Squares of spin sums for a Heisenberg magnet on a graph of six sites and eight bonds

Site i has spin sᵢ and spin vector Sᵢ (ħ = 1). Enclose the lowest eigenvalue E₀ of
  (a) H = S₁·S₂ + S₁·S₃ + S₁·S₄ + S₂·S₅ + S₃·S₅ + S₄·S₅ + S₄·S₆ + S₅·S₆, with all spins 5/2
  (b) H = S₁·S₂ + 2S₁·S₃ + 2S₁·S₄ + S₂·S₅ + 2S₃·S₅ + 2S₄·S₅ + 2S₄·S₆ + S₅·S₆, with spin 2 on sites 1, 4 and 5; 5/2 on sites 2, 3 and 6

Bounds are rounded outwards (lower ones down, upper ones up). Percentages come from the rounded numbers as printed, and those for product states are rounded up.

(a) Each Sᵢ² is a number, so any diagonal may be added to the matrix of couplings. The diagonal (3, 2, 2, 2, 3, 2/3) makes it positive semidefinite:
  2H + 3S₁² + 2S₂² + 2S₃² + 2S₄² + 3S₅² + (2/3)S₆² = (1/2)(S₁ + 2S₂ + S₅)² + (1/2)(S₁ + 2S₃ + S₅)² + (1/2)(2S₁ + S₄ − S₅)² + (1/6)(3S₄ + 3S₅ + 2S₆)².
So E₀ ≥ −[3·(35/4) + 2·(35/4) + 2·(35/4) + 2·(35/4) + 3·(35/4) + (2/3)·(35/4)]/2 = −665/12 ≥ −55.4167. Not every square can vanish:
  (S₁ + 2S₂ + S₅)² ≥ 5. With A = S₁ + S₅ and B = S₂ it equals 2(A + B)² − A² + 2B², which is least when A + B, A and B have the spins 3/2, 4 and 5/2.
  (S₁ + 2S₃ + S₅)² ≥ 5. With A = S₁ + S₅ and B = S₃ it equals 2(A + B)² − A² + 2B², which is least when the spins are 3/2, 4 and 5/2.
  (3S₄ + 3S₅ + 2S₆)² ≥ 5. With A = S₄ + S₅ and B = S₆ it equals 6(A + B)² + 3A² − 2B², which is least when the spins are 1/2, 2 and 5/2.
This adds [(1/2)·5 + (1/2)·5 + (1/6)·5]/2, and E₀ ≥ −105/2 = −52.5.

For an upper bound, take coherent spins in a plane, with sites 1 to 6 at 0°, 180°, 180°, 210°, 0°, 90°. Each bond gives its coupling times sᵢsⱼ times a cosine. Leaving out any zeros, ⟨H⟩ = (25/4)·(−1) + (25/4)·(−1) + (25/4)·(−√3/2) + (25/4)·(−1) + (25/4)·(−1) + (25/4)·(−√3/2) + (25/4)·(−1/2) = −225/8 − 25√3/4 ≤ −38.9503. For classical vectors of lengths sᵢ the same identity gives H ≥ −475/12, so no product state is more than 1.7% deeper.

To do better, take the state with
  S₂ + S₃ + S₄ (spin 15/2) and S₁ + S₅ + S₆ (spin 15/2) coupled to spin 0, with scalar product −255/4
In a group of sites at its largest spin p, Sᵢ acts as sᵢ/p times the group's spin, and an inner bond gives sᵢsⱼ. This gives ⟨H⟩ = −85/12 − 85/12 − 85/12 − 85/12 − 85/12 − 85/12 − 85/12 + 25/4 = −130/3 ≤ −43.3333.

Hence −52.5 ≤ E₀ ≤ −43.3333, a gap of 21% of the trial energy's depth below the spectrum's mean (at 0).

(b) The diagonal (5, 2, 4, 6, 4, 1) makes the couplings positive semidefinite:
  2H + 5S₁² + 2S₂² + 4S₃² + 6S₄² + 4S₅² + S₆² = (2S₄ + S₅ + S₆)² + 2(S₁ + S₄)² + (1/2)(S₁ + 2S₂ + S₅)² + (S₁ + 2S₃ + S₅)² + (3/2)(S₁ − S₅)².
So E₀ ≥ −[5·6 + 2·(35/4) + 4·(35/4) + 6·6 + 4·6 + 35/4]/2 = −605/8 = −75.625. Also
  (2S₄ + S₅ + S₆)² ≥ 15/4. With A = S₄ and B = S₅ + S₆ it equals 2(A + B)² + 2A² − B², which is least when the spins are 3/2, 2 and 7/2.
  (S₁ + 2S₂ + S₅)² ≥ 5. With A = S₁ + S₅ and B = S₂ it equals 2(A + B)² − A² + 2B², which is least when the spins are 3/2, 4 and 5/2.
  (S₁ + 2S₃ + S₅)² ≥ 5. With A = S₁ + S₅ and B = S₃ it equals 2(A + B)² − A² + 2B², which is least when the spins are 3/2, 4 and 5/2.
  (S₁ − S₅)² ≥ 4. With A = S₁ and B = S₅ it equals −(A + B)² + 2A² + 2B², which is least when the spins are 4, 2 and 2.
This adds [15/4 + (1/2)·5 + 5 + (3/2)·4]/2, and E₀ ≥ −67.

For an upper bound, take coherent spins in a plane, with sites 1 to 6 at 0°, 180°, 180°, 180°, 0°, 0°. Then ⟨H⟩ = 5·(−1) + 10·(−1) + 8·(−1) + 5·(−1) + 10·(−1) + 8·(−1) + 10·(−1) + 5 = −51. For classical vectors the same identity gives H ≥ −415/8, so no product state is more than 1.8% deeper.

To do better, take the state with
  S₂ + S₃ + S₄ (spin 7) and S₁ + S₅ + S₆ (spin 13/2) coupled to spin 1/2 up, with scalar product −52 and ⟨S₁ᶻ⟩ = ⟨S₅ᶻ⟩ = −2/3, ⟨S₂ᶻ⟩ = ⟨S₃ᶻ⟩ = 20/21, ⟨S₄ᶻ⟩ = 16/21, ⟨S₆ᶻ⟩ = −5/6
The moments follow from a rule: if spins p and q are coupled to total spin S with Sᶻ = S, the first has the mean z component [S(S+1) + p(p+1) − q(q+1)]/(2S + 2). This gives ⟨H⟩ = −40/7 + 2·(−40/7) + 2·(−32/7) − 40/7 + 2·(−40/7) + 2·(−32/7) + 2·(−40/7) + 5 = −59.

Hence −67 ≤ E₀ ≤ −59, a gap of 14% of the trial energy's depth below the spectrum's mean (at 0). Numerically (uncertified) E₀ ≈ −59.7410, so the lower bound has 91% of the slack.